Free energy of the spin-½ anisotropic XY ferromagnet in a field on the triangle-centred kagome lattice with two types of bond at T = 4

The infinite triangle-centred kagome lattice has sites A to E in each cell (x,y). With a bare letter meaning cell 0, the bonds of type 1 are the translates of B–C, B–C(−1,0), B–E, B–E(0,−1), C–E and C–E(1,−1); those of type 2 are the translates of A–B, A–C(−1,0), A–E(0,−1), B–D, C–D and D–E. Each site has Pauli matrices X, Y, Z, and H is the sum of −2 XᵢXⱼ − YᵢYⱼ over bonds of type 1, −(1/2) XᵢXⱼ − (1/4) YᵢYⱼ over bonds of type 2 and −2 Zᵢ over sites. Bound f = −T ln tr e^(−H/T) per site.

Bounds are rounded outwards (lower ones down, upper ones up). Gaps and their scale Δ come from the printed numbers, and Δ is rounded up.

Cover the lattice with copies of a tile of N sites. The product of their Gibbs states gives Nf ≤ −T ln tr e^(−H_tile/T) + ⟨cut bonds⟩ (Gibbs–Bogoliubov). For a lower bound, put bonds related by H's symmetries in one class, and divide each coupling in the tile by the share of its class that the tiles keep. H is then the mean of that tiling's symmetric images, and as f is concave in H, Nf is at least the scaled tile's free energy.

The tile 1 = A, 2 = B, 3 = C, 4 = D, 5 = E has the trace e^(3.16) + e^(2.88) + e^(2.18) + e^(2.10) + e^(1.86) + … ≈ 96.72, and the cut bonds average zero, so f ≤ −3.6574. Scaling 1–2, 2–4, 3–4, 4–5 by 3/2 and 2–3, 2–5, 3–5 by 2 makes the trace e^(4.81) + e^(4.49) + e^(3.76) + e^(3.44) + e^(3.23) + … ≈ 365.7, so f ≥ −4.7215.

These are the bounds from the tiles found to keep the most squared coupling, with times that leave out that search.
N | bonds kept | f ≥ | f ≤ | time
5 | 7 of 12 | −4.7215 | −3.6574 | 0.01 s
10 | 16 of 24 | −4.5069 | −3.7097 | 0.5 s

Now order the sites by y, then x, then letter. Give each a shield, a few earlier sites, and let h be its bonds to earlier sites plus its field. By strong subadditivity, f is at least the mean over sites of ⟨h⟩ − T[S(site and shield) − S(shield)]. Each term alone is at least −T ln λmax(R), where R is e^(−h/T) traced over the site.
A has the earlier neighbours C(−1,0), E(0,−1), and R has eigenvalues 2.255, 2.271, 2.321, 2.337. Its shield then grows by E(1,−1), E(−1,0).
B has the earlier neighbours A, C(−1,0), E(0,−1), and R has eigenvalues 2.273, 2.278, 2.549, 2.551, 3.240, 3.260, 3.927, 3.939. Its shield then grows by E(1,−1).
C has the earlier neighbours B, E(1,−1), and R has eigenvalues 2.255, 2.534, 3.418, 3.697. Its shield then grows by E(2,−1), E(−1,0).
D has the earlier neighbours C, B, and R has eigenvalues 2.255, 2.271, 2.321, 2.337. Its shield then grows by E(−1,0), E(2,−1).
E has the earlier neighbours D, C, B, and R has eigenvalues 2.273, 2.278, 2.549, 2.551, 3.240, 3.260, 3.927, 3.939. Its shield then grows by E(−1,0).
So −(4/5) ln(2.337 × 3.939 × 3.697 × 2.337 × 3.939) gives f ≥ −4.60. The Markov entropy decomposition instead minimizes that mean over density matrices that agree wherever their images under H's symmetries overlap, with shields grown to k sites. Its gap to the best tiling's f ≤ −3.7097 is given relative to Δ = 1.37, the most that the best lower bound lets f lie below −T ln 2.
k | unknown averages | f ≥ | gap/Δ | time
2 | 33 | −4.2346 | 38% | 0.2 s
3 | 157 | −4.2241 | 38% | 0.3 s
4 | 781 | −4.1422 | 32% | 2 s

These are some uncertified averages in the density matrices that attain those bounds, with a dash where none of them holds the sites.
average | k = 2 | k = 3 | k = 4
⟨XX⟩ on B, C | 0.692 | 0.694 | 0.692
⟨YY⟩ on B, C | 0.166 | 0.153 | 0.151
⟨XX⟩ on A, B | 0.257 | 0.256 | 0.256
⟨YY⟩ on A, B | 0.054 | 0.043 | 0.048
⟨Z⟩ on A | 0.445 | 0.446 | 0.445
⟨Z⟩ on B | 0.249 | 0.248 | 0.252
⟨XX⟩ on A, E(1,−1) | – | 0.242 | 0.208
⟨XX⟩ on C(−1,0), E(1,−1) | – | 0.660 | 0.641
⟨XX⟩ on E(0,−1), E(1,−1) | – | 0.854 | 0.599

With translations as the only lattice symmetry, k = 3 gives −4.2667. For comparison, the high-temperature series −T ln 2 − (83/16)T⁻¹ − (171/40)T⁻² + (28991/1536)T⁻³ is no bound. It is set beside the bounds on f here.
T | k = 3 ≥ | tiles ≤ | series
16 | −11.460 | −11.339 | −11.427
8 | −6.300 | −6.042 | −6.224
4 | −4.225 | −3.709 | −4.042
2 | −3.695 | −2.895 | −2.690
1 | −3.650 | −2.699 | 8.719